Density-matrix conditions for a 12-site piece of the triangular lattice in the extended Hubbard model

The sites, with one orbital each, lie on a triangular grid:

   1   2   3
 4       5   6   7   8
               9      10
                11  12

The 15 nearest-neighbour bonds are 1–2–3, 5–6–7–8, 11–12, 1–4, 2–5, 3–5, 3–6, 6–9, 7–9, 8–10, 9–11 and 10–12. The Hamiltonian is H = −t Σ hᵢⱼ + U Σ nᵢ↑nᵢ↓ + V Σ (nᵢ − 1)(nⱼ − 1), where hᵢⱼ = Σσ (c†ᵢσ cⱼσ + h.c.) hops along a bond. Here t = 1, U = 8 and V = 3 on the bonds, so energies are in units of t.

We bound E₀, the lowest energy of this finite lattice model with 13 electrons and any spin, by minimizing ⟨H⟩ under conditions that every two-electron density matrix obeys. The dual solutions are verified in interval arithmetic.

Bounds are rounded outwards (lower ones down, upper ones up, after a tiny safety margin that can shift even round values). Gaps, gains and their percentages come from the printed numbers.

The one-electron levels are −2.964, −2.083, −1.414, −1 (twice), 0.197, 0.805, 1 (twice), 1.414, 2 and 2.046, so 13 free electrons leave an open shell, with one in the orbital at 0.805. The best determinant found gives E₀ ≤ 1.330 and a Lanczos vector of spin 1/2 over 731,808 determinants gives E₀ ≤ −0.214, a correlation energy of 1.544.

Averaged over spin rotations and the four permutations of the sites that preserve H, the one- and two-electron density matrices have 2169 distinct entries, which fix ⟨H⟩ and are tied by ⟨Σnᵢ⟩ = 13 and ⟨c†c(Σnᵢ − 13)⟩ = 0. Condition D asks for ⟨A†A⟩ ≥ 0 for every combination A of products cc, which gives blocks of 78 singlet and 66 triplet pairs. Alone, it lets all 78 electron pairs take the ground state of two electrons with the one-body terms divided by 12, after the products of charges are expanded. That energy is at least −1.8714 for a singlet and −1.8714 for a triplet, so E₀ ≥ 45 + 78×(−1.8714) = −100.9692. This puts 6.32 electrons in one orbital.

Q does the same for c†c†, and G for c†c less a constant, with 144 charge and 144 spin operators. T1 and T2 ask for ⟨A†A + AA†⟩ ≥ 0 with A made of ccc or of c†cc, in which three-electron terms cancel. Here their terms lie on at most two sites or on one of the 20 connected triples. Symmetry splits the blocks further.

conditions | largest block | seconds | E₀ ≥ | gap/correlation energy
DQ | 43 | 3.4 | −34.318 | 2209%
DG | 74 | 9.1 | −2.559 | 152%
DQG | 74 | 9.0 | −2.067 | 120%
DQG + T1 | 85 | 13 | −1.739 | 99%
DQG + T2 terms within a bond | 74 | 8.9 | −1.986 | 115%
DQG + T2 terms on any two sites | 206 | 12 | −1.763 | 100%
DQG + T1 + T2 | 263 | 20 | −1.398 | 77%

The optima found violate the missing conditions by these lowest eigenvalues, for A with a unit vector of coefficients over distinct products of spin orbitals.

optimum | Q (singlet, triplet) | G (charge, spin) | T1 (spin ½, 3/2) | T2 (spin ½, 3/2)
D | −5.0, −5.0 | −33, −35 | −5.2, −3.9 | −31, −31
DQ | imposed | −2.0, −1.3 | −0.50, −0.50 | −2.0, −1.3
DG | −0.098, −0.068 | imposed | −0.069, −0.018 | −0.099, −0.063
DQG | imposed | imposed | −0.043, −0.023 | −0.060, −0.062
DQG + T1 | imposed | imposed | imposed | −0.035, −0.045

A most violated T2 operator at the DQG optimum has 0%, 72% and 28% of its weight on one, two and three sites. Of the 0.669 that T1 and T2 gain together, T1 alone brings 49% and T2 within bonds 12%. Taking one block out of DQG lowers its unrounded bound by 32.251 for G's charge block, 0.481 for G's spin block, 0.392 for Q's singlets, 0.063 for D's singlets and 0.040 for Q's triplets, and by under 0.001 for D's triplets. Some of the uncertified optimal moments compare with the symmetry-averaged trial state's as follows.

moment | DQ | DQG | all five | trial state
⟨n₁⟩ | 1.091 | 1.080 | 1.057 | 1.045
⟨n₂⟩ | 1.003 | 1.089 | 1.086 | 1.073
⟨n₃⟩ | 1.000 | 1.085 | 1.090 | 1.124
⟨n₄⟩ | 1.906 | 1.076 | 1.065 | 1.040
⟨n₆⟩ | 1.000 | 1.053 | 1.060 | 1.123
⟨n₁↑n₁↓⟩ | 0.091 | 0.138 | 0.134 | 0.120
⟨n₂↑n₂↓⟩ | 0.003 | 0.146 | 0.167 | 0.158
⟨n₃↑n₃↓⟩ | 0.0001 | 0.118 | 0.135 | 0.169
⟨n₄↑n₄↓⟩ | 0.906 | 0.105 | 0.099 | 0.080
⟨n₆↑n₆↓⟩ | 0.000 | 0.132 | 0.166 | 0.243
⟨h₁₂⟩ | 0.031 | 0.790 | 0.824 | 0.773
⟨h₁₄⟩ | 0.575 | 1.083 | 1.056 | 1.106
⟨h₂₃⟩ | 0.001 | 0.665 | 0.674 | 0.711
⟨h₃₅⟩ | 0.0002 | 0.412 | 0.363 | 0.247
⟨h₃₆⟩ | 0.000 | 0.668 | 0.706 | 0.764
⟨S₁·S₂⟩ | 0.000 | −0.300 | −0.258 | −0.217
⟨S₁·S₄⟩ | 0.000 | −0.472 | −0.464 | −0.505
⟨S₂·S₃⟩ | 0.000 | −0.205 | −0.217 | −0.216
⟨S₃·S₅⟩ | 0.000 | 0.017 | 0.051 | 0.146
natural occupation 6 | 1.000 | 1.260 | 1.236 | 1.446
natural occupation 7 | 1.000 | 0.879 | 0.909 | 1.000
natural occupation 8 | 1.000 | 0.586 | 0.634 | 0.543

As the electron number N varies, the first three rungs give these lower bounds.

N | best determinant | trial spin | E₀ ≤ | DQ | DG | DQG | last gap/correlation energy
9 | −8.458 | 1/2 | −10.631 | −32.802 | −12.334 | −12.285 | 76%
10 | −8.066 | 0 | −10.352 | −38.017 | −12.071 | −12.032 | 73%
11 | −6.909 | 1/2 | −8.859 | −42.318 | −10.455 | −10.412 | 80%
12 | −4.866 | 0 | −6.261 | −45.001 | −7.302 | −7.199 | 67%
13 | 1.330 | 1/2 | −0.214 | −34.318 | −2.559 | −2.067 | 120%
14 | 8.310 | 0 | 6.816 | −22.025 | 3.613 | 4.650 | 145%
15 | 15.782 | 1/2 | 14.636 | −8.802 | 11.135 | 12.703 | 169%